Bosons with density-assisted hopping on the honeycomb lattice at filling 1

Each site of the infinite honeycomb lattice holds any number of bosons, n = b†b. A site has 3 neighbours.
H = −Σ_⟨ij⟩ K_ij + Σ u_i, with K_ij = b_i†b_j + (2/3)b_i†(n_i + n_j)b_j + h.c. and u = 10n(n − 1).
Bound e, the lowest energy per site at mean density ⟨n⟩ = 1.

Bounds and percentage ranges are rounded outwards (lower ends down, upper ends up). Gaps and other percentages come from the printed numbers.

Anderson's bound writes H as a sum of overlapping cluster Hamiltonians h, each at least its lowest level. Single bonds need no chemical potential here. Each h conserves N = Σ n, so small N can be diagonalized (levels at or near the minimum are rounded down, to certified floors). For the tail of large N, h is bounded by a sum of one-site floors, since K_ij ≤ κ_i + κ_j with κ = (1/3)n + (4/3)n².
A bond has h = −K₁₂ + (1/3)(u₁ + u₂). On |1, 1⟩, |2, 0⟩ (symmetrized) it is [0, −10/3; −10/3, 20/3]. For N = 0…2 the lowest levels are 0, −1, −1.3808. For whole n the floor is 2n² − (11/3)n ≥ 2n − 11/3 on each end, so h ≥ 2N − 22/3, which is at least −1.3334 from N = 3 on. So e ≥ 3/2 × (−1.3808) ≥ −2.072.

For the star of bonds around a site, let h be 0.64u − 3n at the centre, plus the mean of 0.36u + 0.38n − 1.5K over its 3 neighbours. For N = 0…8 the lowest levels are 0, −3.224, −3.737, −4.025, −4.0324, −3.291, −2.074, −0.416, 1.711. For whole n the floor is 4.4n² − 9.9n ≥ 1.4n − 6.9 on the centre and (8/15)n² − 1.24n ≥ 1.4n − 236/75 on each of 3 tips, so h ≥ 1.4N − 16.34, which is at least −3.74 from N = 9 on. The stars add up to H with u replaced by u − 2.62n, so e ≥ 2.62 − 4.0324 ≥ −1.413.

Trial states bound e from above. The best Gutzwiller product of one-site states that was found has probabilities P(0), P(1), … ≈ 0.124, 0.757, 0.114, 0.005, <0.001, … with |⟨b⟩| = 0.76. From its unrounded amplitudes, on-site energy 2.587 and hopping −3.286 give e ≤ −0.699. Products of clusters of 2 sites, holding 1/3 of the bonds, give −0.770. Those of 4 sites, holding 1/2 of the bonds, give −0.813.

In the table, a cluster's bonds first have equal weights within a class, each with its share of its ends. Then each u, n and bond gets its own weight. The chemical potential is optimized for every entry. Sectors up to the listed N are certified one by one, on symmetric states, which hold the lowest level by Perron–Frobenius. A double star is a bond and every bond that touches it. Gaps from the reweighted bounds to −0.813 are relative to T = 3.15, the size of the hopping energy in the cluster product.
clusters | sites | N ≤ | states in the largest sector | e ≥ (equal) | e ≥ (reweighted) | gap | seconds
bonds | 2 | 24 | 13 | −2.072 | −2.072 | 40% | 0.08
stars | 4 | 8 | 41 | −1.462 | −1.413 | 19% | 0.09
double stars | 6 | 17 | 4158 | −1.343 | −1.260 | 14% | 2
hexagons | 6 | 11 | 392 | −1.369 | −1.369 | 18% | 0.1

Once averaged over the lattice's symmetries, a state has the same ⟨n⟩, ⟨u⟩ and ⟨K⟩ throughout each class, and reweighting exploits that. The optimum of the equally weighted double stars has these uncertified averages:
part | averages | its best share of the class's u or K
α: 2 sites of degree 3 | ⟨n⟩ = 1.00, ⟨u⟩ = 1.87 | 0.78
β: 4 sites of degree 1 | ⟨n⟩ = 1.00, ⟨u⟩ = 1.32 | 0.22
1 bond α–α | ⟨K⟩ = 1.79 | 0.36
4 bonds α–β | ⟨K⟩ = 2.05 | 0.64
After reweighting, ⟨u⟩ = 1.81 on sites and ⟨K⟩ = 2.05 on bonds. Leaving the weights of n, of u or of the bonds unoptimized gives −1.284, −1.332 or −1.309. With all weights free, also making equivalent sites agree on every P(n) up to n = 4 adds nothing visible. At the reweighted optimum (−1.260) the 6-site cluster has N = 6, and P(n) ≈ 0.088, 0.826, 0.084, 0.002, <0.001, … on a site of degree 3, against 0.112, 0.779, 0.105, 0.004, <0.001, … in the cluster product. Thus −1.260 ≤ e ≤ −0.813, and the Gutzwiller bound is too high by 3.6% to 18% of T.

With the hopping scaled by s, using reweighted double stars:
s | e ≥ | Gutzwiller e ≤ | its largest |⟨b⟩|
1/4 | −0.057 | 0.000 | 0
1/2 | −0.247 | 0.000 | 0
3/4 | −0.627 | −0.082 | 0.51
5/4 | −2.144 | −1.655 | 0.86
As e is concave in s, the true hopping energy at s = 1 is at least (−2.144 + 0.813)/0.25 = −5.324 and at most (−0.813 + 0.247)/0.5 = −1.132.